Bottom of the lowest band, from local energies, in an orthorhombic lattice with space group Pcc2

A particle in the infinite continuum has H = −∇² + V, where

V = 0.6 C₁ + 0.6 C₂ − 0.8 C₃ + 0.6 C₄
C₁ = cos x
C₂ = cos y
C₃ = sin x sin y sin z
C₄ = sin 2x sin y cos z

The coordinates are the phases bᵢ·r of the cell's reciprocal basis, so ∇² = ∂x² + 1.5∂y² + 2∂z², with energies in units of ħ²b₁²/2m. Reciprocal vectors G = (h, j, l) have integer entries, and |G|² = h² + 1.5j² + 2l². Bound the least energy E₀, which is measured from V's mean.

Bounds are rounded outwards (lower ones down, upper ones up). Percentages come from the printed numbers.

Term by term V ≥ −(0.6×1 + 0.6×1 + 0.8×1 + 0.6×1) = −2.6, and subdividing the cell proves V ≥ v = −1.45. To improve on E₀ ≥ −1.45, write H = (∇ + ∇S)†·(∇ + ∇S) + ε, with S real and periodic. Here ε = V + ∇²S − |∇S|² is the local energy of exp(−S). The first term is nonnegative and annihilates exp(−S), so min ε ≤ E₀ ≤ max ε (Barta).

Build S from C₁, C₂, C₃ and C₄. Each symmetrized wave C below has −∇²C = tC, so its coefficient in ∇Cᵢ·∇Cⱼ is that in CᵢCⱼ times (tᵢ + tⱼ − t)/2.

wave | t | size at most
C₁ | 1 | 1
C₂ | 1.5 | 1
C₃ | 4.5 | 1
C₄ | 7.5 | 1
C₅ = cos x cos y | 2.5 | 1
C₆ = cos 2x | 4 | 1
C₇ = sin x sin y cos z | 4.5 | 1
C₈ = cos 2y | 6 | 1
C₉ = sin 2x sin y sin z | 7.5 | 1
C₁₀ = cos 2z | 8 | 1
C₁₁ = sin x sin 2y sin z | 9 | 1
C₁₂ = cos x sin 2z | 9 | 1
C₁₃ = cos 2x cos 2y | 10 | 1
C₁₄ = sin 2x sin 2y cos z | 12 | 1
C₁₅ = cos 2x cos 2z | 12 | 1
C₁₆ = sin 3x sin y cos z | 12.5 | 1
C₁₇ = cos 2y cos 2z | 14 | 1
C₁₈ = cos x cos 2y sin 2z | 15 | 1
C₁₉ = cos 4x | 16 | 1
C₂₀ = cos 3x sin 2z | 17 | 1
C₂₁ = cos 2x cos 2y cos 2z | 18 | 1
C₂₂ = cos 4x cos 2y | 22 | 1
C₂₃ = cos 3x cos 2y sin 2z | 23 | 1
C₂₄ = cos 4x cos 2z | 24 | 1
C₂₅ = cos 4x cos 2y cos 2z | 30 | 1

C₁² = 1/2 + (1/2) C₆, so |∇C₁|² = 1/2 − (1/2) C₆
C₁C₂ = C₅, so ∇C₁·∇C₂ = 0
C₁C₃ = (1/2) C₉, so ∇C₁·∇C₃ = −(1/2) C₉
C₁C₄ = (1/2) C₇ + (1/2) C₁₆, so ∇C₁·∇C₄ = C₇ − C₁₆
C₂² = 1/2 + (1/2) C₈, so |∇C₂|² = 3/4 − (3/4) C₈
C₂C₃ = (1/2) C₁₁, so ∇C₂·∇C₃ = −(3/4) C₁₁
C₂C₄ = (1/2) C₁₄, so ∇C₂·∇C₄ = −(3/4) C₁₄
C₃² = 1/8 − (1/8) C₆ − (1/8) C₈ − (1/8) C₁₀ + (1/8) C₁₃ + (1/8) C₁₅ + (1/8) C₁₇ − (1/8) C₂₁, so |∇C₃|² = 9/16 − (5/16) C₆ − (3/16) C₈ − (1/16) C₁₀ − (1/16) C₁₃ − (3/16) C₁₅ − (5/16) C₁₇ + (9/16) C₂₁
C₃C₄ = (1/8) C₁₂ − (1/8) C₁₈ − (1/8) C₂₀ + (1/8) C₂₃, so ∇C₃·∇C₄ = (3/16) C₁₂ + (3/16) C₁₈ + (5/16) C₂₀ − (11/16) C₂₃
C₄² = 1/8 − (1/8) C₈ + (1/8) C₁₀ − (1/8) C₁₇ − (1/8) C₁₉ + (1/8) C₂₂ − (1/8) C₂₄ + (1/8) C₂₅, so |∇C₄|² = 15/16 − (9/16) C₈ + (7/16) C₁₀ − (1/16) C₁₇ + (1/16) C₁₉ − (7/16) C₂₂ + (9/16) C₂₄ − (15/16) C₂₅

For S = s₁C₁ + s₂C₂ + s₃C₃ + s₄C₄, ε has mean −0.5 s₁² − 0.75 s₂² − 0.5625 s₃² − 0.9375 s₄², and its terms include C₁ times 0.6 − s₁, C₂ times 0.6 − 1.5 s₂, C₃ times −0.8 − 4.5 s₃ and C₄ times 0.6 − 7.5 s₄.

The coefficients 0.6, 0.4, −8/45 and 0.08 would make ∇²S cancel V. Tuned for a term-by-term estimate, S = 0.25 C₁ + 0.37 C₂ − 0.18 C₃ + 0.08 C₄ gives
ε = −0.15815 + 0.35 C₁ + 0.045 C₂ + 0.01 C₃ + 0.041375 C₆ − 0.04 C₇ + 0.11235 C₈ − 0.045 C₉ − 0.000775 C₁₀ − 0.0999 C₁₁ + 0.0054 C₁₂ + 0.002025 C₁₃ + 0.0444 C₁₄ + 0.006075 C₁₅ + 0.04 C₁₆ + 0.010525 C₁₇ + 0.0054 C₁₈ − 0.0004 C₁₉ + 0.009 C₂₀ − 0.018225 C₂₁ + 0.0028 C₂₂ − 0.0198 C₂₃ − 0.0036 C₂₄ + 0.006 C₂₅.
The waves add up to at most 0.9181 in size, so E₀ ≥ −1.077.

Tuned for the true minimum, S = 0.34 C₁ + 0.29 C₂ − 0.15 C₃ + 0.075 C₄ gives
ε = −0.1388046875 + 0.26 C₁ + 0.165 C₂ − 0.125 C₃ + 0.0375 C₄ + 0.06483125 C₆ − 0.051 C₇ + 0.0704578125 C₈ − 0.051 C₉ − 0.0010546875 C₁₀ − 0.06525 C₁₁ + 0.00421875 C₁₂ + 0.00140625 C₁₃ + 0.032625 C₁₄ + 0.00421875 C₁₅ + 0.051 C₁₆ + 0.0073828125 C₁₇ + 0.00421875 C₁₈ − 0.0003515625 C₁₉ + 0.00703125 C₂₀ − 0.01265625 C₂₁ + 0.0024609375 C₂₂ − 0.01546875 C₂₃ − 0.0031640625 C₂₄ + 0.0052734375 C₂₅.
Subdivision proves −0.487 ≤ ε ≤ 0.43 everywhere.

Since min ε is concave in S, it can be maximized numerically, and then proved by subdivision. The listed waves join S in order of their terms' sizes in the last ε above. The shortfall is measured from the upper end of −0.2912 ≤ E₀ ≤ −0.2911, which Ritz's method and a Schur complement give in 401 fully symmetric functions (the ground state is positive, so it has that symmetry).

waves in S | rounded coefficients of C₁, C₂, C₃, C₄ | E₀ ≥ | relative shortfall | time
C₁, C₂, C₃ and C₄ | 0.34, 0.28, −0.15, 0.075 | −0.486 | 67% | 0.2 s
+ C₈, C₁₁ | 0.36, 0.35, −0.15, 0.078 | −0.437 | 50% | 0.3 s
+ C₆, C₇, C₉ | 0.48, 0.35, −0.16, 0.068 | −0.368 | 26% | 0.4 s
+ C₁₄, C₁₆, C₁₇, C₂₁, C₂₃ | 0.51, 0.36, −0.17, 0.073 | −0.339 | 16% | 1.9 s
+ C₅, C₁₀, C₁₂, C₁₃, C₁₅, C₁₈, C₁₉, C₂₀, C₂₂, C₂₄, C₂₅ | 0.51, 0.36, −0.17, 0.075 | −0.324 | 11% | 0.8 s

The dual of the first row minimizes the energy over densities subject only to the uncertainty relation ⟨−∇²⟩ ≥ (1/4) ⟨C₁⟩²/⟨1/2 − (1/2) C₆⟩ and those for other mixtures of C₁, C₂, C₃ and C₄. These means are uncertified:

mean of | relaxed density | ground state
C₁ | −0.56 | −0.47
C₂ | −0.44 | −0.35
C₃ | 0.072 | 0.036
C₄ | −0.13 | −0.02
−∇² | 0.25 | 0.24

Second-order perturbation theory gives −0.6²×(1/2)/1 − 0.6²×(1/2)/1.5 − 0.8²×(1/8)/4.5 − 0.6²×(1/8)/7.5 ≈ −0.3238, which is provably too low, by about 11% of |E₀|.